A one-dimensional cluster A₂B with contact forces

The real line holds two bosons A of mass 9 and one particle B of mass 5. H = Σpᵢ²/2mᵢ + Σgᵢⱼδ(xᵢ − xⱼ) over three pairs (ħ = 1), where g(AA) = −1 and g(AB) = −3. Is A₂B stable, and where is the bottom E of its spectrum?

Decimal bounds, including those on the margin of stability, are rounded outwards (lower ones down, upper ones up). Percentages come from the printed bounds.

A pair of reduced mass μ has the cusp exp(−κ|x|), with κ = −μg: κ(AA) = 1 × 9/2 = 9/2 and κ(AB) = 3 × 45/14 = 135/14. So A₂ is bound at −½ × 9/2 × 1 = −9/4 and AB is bound at −½ × 135/14 × 3 = −405/28.

Hall–Post: the internal kinetic energy is the sum of the pairs' relative ones with weights (mᵢ + mⱼ)/23, and each weight divides that pair's energy. That gives E ≥ −(9/4)/(18/23) − 2 × (405/28)/(14/23) = −19757/392 ≥ −50.4006.

Barta: E is at least the least Hψ/ψ of any positive ψ. The product ψ of the three cusps cancels every δ, and decays in each gap at the rate a = Σκ of the pairs spanning it. With vᵢ = −∂ᵢ ln ψ/mᵢ, the two orderings up to reflection have
ordering | a | v | Hψ/ψ = −Σ½mv² | probability
AAB | 99/7, 135/7 | −11/7, −4/7, 27/7 | −1089/98 − 72/49 − 3645/98 = −2439/49 | 22/37
ABA | 99/7, 99/7 | −11/7, 0, 11/7 | −1089/98 − 1089/98 = −1089/49 | 15/37
The least value, in AAB, proves E ≥ −2439/49 ≥ −49.7756. The probabilities go as 1/Πa, halved for ABA with no separate mirror image, and averaging gives E ≤ −9999/259 ≤ −38.6061.

The v need not be a gradient. Squaring ∂ᵢ + mᵢvᵢ proves E ≥ −max Σ½mv² whenever the separation speeds of two neighbours, before and after their exchange, add up to at least −2g: 2 for AA and 6 for AB. The optimum rounds to this, with v reversed and negated in mirror images.
ordering | v | Σ½mv²
AAB | −1.45, −0.45, 3.44 | 39.9565
ABA | −2.11, 0, 2.11 | 40.0689
In AAB, for instance, AA has 2 × 1 = 2 and AB has 3.89 + 2.11 = 6 with ABA. Hence E ≥ −40.0689.

For an upper bound, let the rate in a gap depend freely on the two groups that it separates: a = 15.6 for A–AB and 18 for B–A₂.
ordering | probability | v | Σ½mv² | contacts Σga
AAB | 0.6341 | −26/15, −4/15, 3.6 | 46.24 | −15.6 − 54 = −69.6
ABA | 0.3659 | −26/15, 0, 26/15 | 27.04 | −46.8 − 46.8 = −93.6
The unrounded entries give E ≤ −39.1648, and sums of 3, 8 and 24 such functions, with identical particles told apart and then symmetrized, give −39.3511, −39.4183 and −39.4262 (0.35 s).

Against E ≤ −39.4262, relative gaps are 28% for Hall–Post, 26% for Barta and 1.4% for the unrounded v, whose bound is −39.9914 (3 ms). Uncertified, the optimum's multipliers (and the trial state) give probability 0.688 (0.651) to AAB and 0.312 (0.349) to ABA, while ⟨δ⟩ is 9.01 (9.60) for AA and 11.83 (11.54) for AB.

Thresholds are −405/28 for A + AB and −9/4 for B + A₂. So A₂B is stable, by at least 24.9619 and at most 25.5272, against A + AB.